Electrons at fillings 1/5, 2/5 and 4/5 of the lowest Landau level, in a square quantum well

Spin-polarized electrons on the infinite plane are confined to the lowest Landau level, with ν particles per flux quantum. Lengths are in magnetic lengths ℓ, and energies in e²/ℓ. The heights z and z′ are averaged over the lowest subband of a well of width 1.5, with density ∝ sin²(πz/1.5). The pair potential is v(r) = ⟨1/√(r² + (z − z′)²)⟩, with transform v̂(k) = (2π/k)⟨exp(−k|z − z′|)⟩. We bound ε, the least interaction energy per particle less the uniform mean field, in this projected model.

Bounds are rounded outwards: lower ones and their terms down, and upper ones (the trial states' energies) up. Gaps and percentages come from the printed numbers.

The guiding centres Rⱼ have a structure factor s = ⟨|Σⱼ exp(ik·Rⱼ)|²⟩/N ≥ 0, averaged over angles and without the mean density's peak. Write x = k² and [f] = ∫s f exp(−x/2) dx. A particle has on average aₘ = 2ν − 2(−1)ᵐ + [Lₘ] ≥ 0 partners of relative angular momentum m, with Laguerre's Lₘ(x). The statistics make aₘ = 0 for even m. Pairs of holes can't be negative in number either, so aₘ ≥ 8 − 4/ν for odd m. With U = v̂/(4π), ε = ε₀ + [U]/2, where ε₀ = −½∫U exp(−x/2) dx = −0.506772, rounded down. Since s ≥ 0, any W ≤ U has [W] ≤ [U]. A certificate is a W whose moment the constraints bound from below. Interval arithmetic proves each inequality for all x > 0.

Those are the pair constraints. For three-fermion operators O, ⟨O†O + OO†⟩ ≥ 0 gives matrix conditions on the same unknowns. T2 is for a pair with odd m and a hole with angular momentum j about it, up to some m + j. Its diagonal is aₘ/4 + [ψ] ≥ 1, where ψ = 2(i!/(i + l)!) xˡ Lᵢ⁽ˡ⁾(x)² exp(−x/2), i = min(m, j) and l = |m − j|. T1 is for three particles, up to some total angular momentum, and starts with 3a₁ + a₃ ≥ 16 − 16/(3ν).

ν = 1/5.
W = 0.368L₀ + 0.098L₁ + 0.03L₂ + 0.009L₃ = 0.505 − 0.185x + 0.057x²/2 − 0.009x³/6 ≤ U

x | 0.5 | 1 | 1.8 | 4 | 7.6 | 10 | 15
U | 0.5749 | 0.3756 | 0.2564 | 0.1471 | 0.0908 | 0.0731 | 0.0525
W | 0.4194 | 0.3470 | 0.2556 | 0.1250 | 0.0867 | 0.0050 | −0.9200

So [W] = 0.582 − 1.01ν + 0.098a₁ + 0.009a₃, and ε ≥ −0.50678 + 0.19000 = −0.31678.

ν = 2/5.
W = 0.3213L₀ + 0.0683L₁ + 0.0175L₂ + 0.0045L₃ = 0.4116 − 0.1168x + 0.031x²/2 − 0.0045x³/6 ≤ U

x | 0.5 | 1 | 2 | 2.8 | 4 | 7.2 | 10 | 15
U | 0.5749 | 0.3756 | 0.2389 | 0.1897 | 0.1471 | 0.0947 | 0.0731 | 0.0525
W | 0.3570 | 0.3096 | 0.2340 | 0.1896 | 0.1444 | 0.0942 | 0.0436 | −0.3842

So [W] = 0.21472 + 0.0548a₁ + 0.0045(3a₁ + a₃ − 8/3), and ε ≥ −0.50678 + 0.10736 = −0.39942.

ν = 4/5.
W = 0.3682L₀ + 0.0975L₁ + 0.0299L₂ + 0.0088L₃ = 0.5044 − 0.1837x + 0.0563x²/2 − 0.0088x³/6 ≤ U

x | 0.5 | 1 | 1.8 | 4 | 7.6 | 10 | 15
U | 0.5749 | 0.3756 | 0.2564 | 0.1471 | 0.0908 | 0.0731 | 0.0525
W | 0.4194 | 0.3474 | 0.2564 | 0.1261 | 0.0904 | 0.0157 | −0.8674

So [W] = 0.09546 + 0.0975(a₁ − 3) + 0.0088(a₃ − 3), and ε ≥ −0.506772 + 0.047730 = −0.459042.

Upper bounds come from Hartree–Fock states. Uniform occupation gives νε₀, and each density wave adds its direct energy less its exchange.

State | ν = 1/5 | ν = 2/5 | ν = 4/5
uniform occupation | −0.1013 | −0.2027 | −0.40541
stripes | −0.2573 (period 5.1) | −0.3399 (period 4.2) | −0.44441 (period 5.1)
triangular Wigner crystal | −0.2932 | −0.3592 | −0.45340 (of holes)
triangular crystal of 2-particle bubbles | −0.2207 | −0.3396 | −0.43526 (of holes)

Optimized lower bounds follow, first from the pair constraints up to a given m, and last with one group of them left out.

Constraints | ν = 1/5 | ν = 2/5 | ν = 4/5 | Time
s ≥ 0 alone | −0.5068 | −0.5068 | −0.50678 | –
m ≤ 1 | −0.3427 | −0.4062 | −0.46574 | 0.05 s
m ≤ 3 | −0.3158 | −0.4026 | −0.45903 | 0.05 s
m ≤ 5 | −0.3094 | −0.4009 | −0.45742 | 0.05 s
m ≤ 7 | −0.3083 | −0.4009 | −0.45714 | 0.06 s
m ≤ 11 | −0.3083 | −0.4002 | −0.45714 | 0.1 s
m ≤ 15 | −0.3081 | −0.4002 | −0.45710 | 0.1 s
m ≤ 19 | −0.3080 | −0.4002 | −0.45706 | 0.2 s
pairs and T1 to 15 | −0.3080 | −0.3983 | −0.45706 | 0.4 s
pairs and T2 to 4 | −0.3080 | −0.4002 | −0.45706 | 0.3 s
pairs and T2 to 10 | −0.3076 | −0.3923 | −0.45697 | 0.5 s
pairs and T1 to 15 and T2 to 16 | −0.3065 | −0.3910 | −0.45670 | 1.3 s
m ≤ 19 without the statistics' zeros | −0.3081 | −0.4024 | −0.45709 | –
m ≤ 19 without aₘ ≥ 0 | −0.3834 | −0.4142 | −0.45706 | –
m ≤ 19 without hole pairs | – | – | −0.47591 | –

With gaps relative to the best trial state's gain over uniform occupation:
At ν = 1/5, −0.3065 ≤ ε ≤ −0.2932 (6.9%); T1 and T2 close 10% of the gap that pairs leave.
At ν = 2/5, −0.3910 ≤ ε ≤ −0.3592 (20%); T1 and T2 close 22% of the gap that pairs leave.
At ν = 4/5, −0.45670 ≤ ε ≤ −0.45340 (6.9%); T1 and T2 close 9.8% of the gap that pairs leave.

The first amplitudes at the relaxations' optima are uncertified, and 0 means under 0.0005.

m | 1 | 3 | 5 | 7
pseudopotential Vₘ | 0.432 | 0.275 | 0.217 | 0.185
ν = 1/5: aₘ with pair constraints | 0 | 0 | 0 | 0.83
with T1 and T2 | 0 | 0 | 0.35 | 1.12
in the best trial state | 0.01 | 0.17 | 0.71 | 1.38
ν = 2/5: aₘ with pair constraints | 0 | 2.04 | 4.31 | 0.16
with T1 and T2 | 0.06 | 2.97 | 1.78 | 0.77
in the best trial state | 0.58 | 2.01 | 2.11 | 1.28
ν = 4/5: aₘ with pair constraints | 3.00 | 3.00 | 3.00 | 3.21
with T1 and T2 | 3.00 | 3.00 | 3.09 | 3.28
in the best trial state | 3.00 | 3.04 | 3.18 | 3.35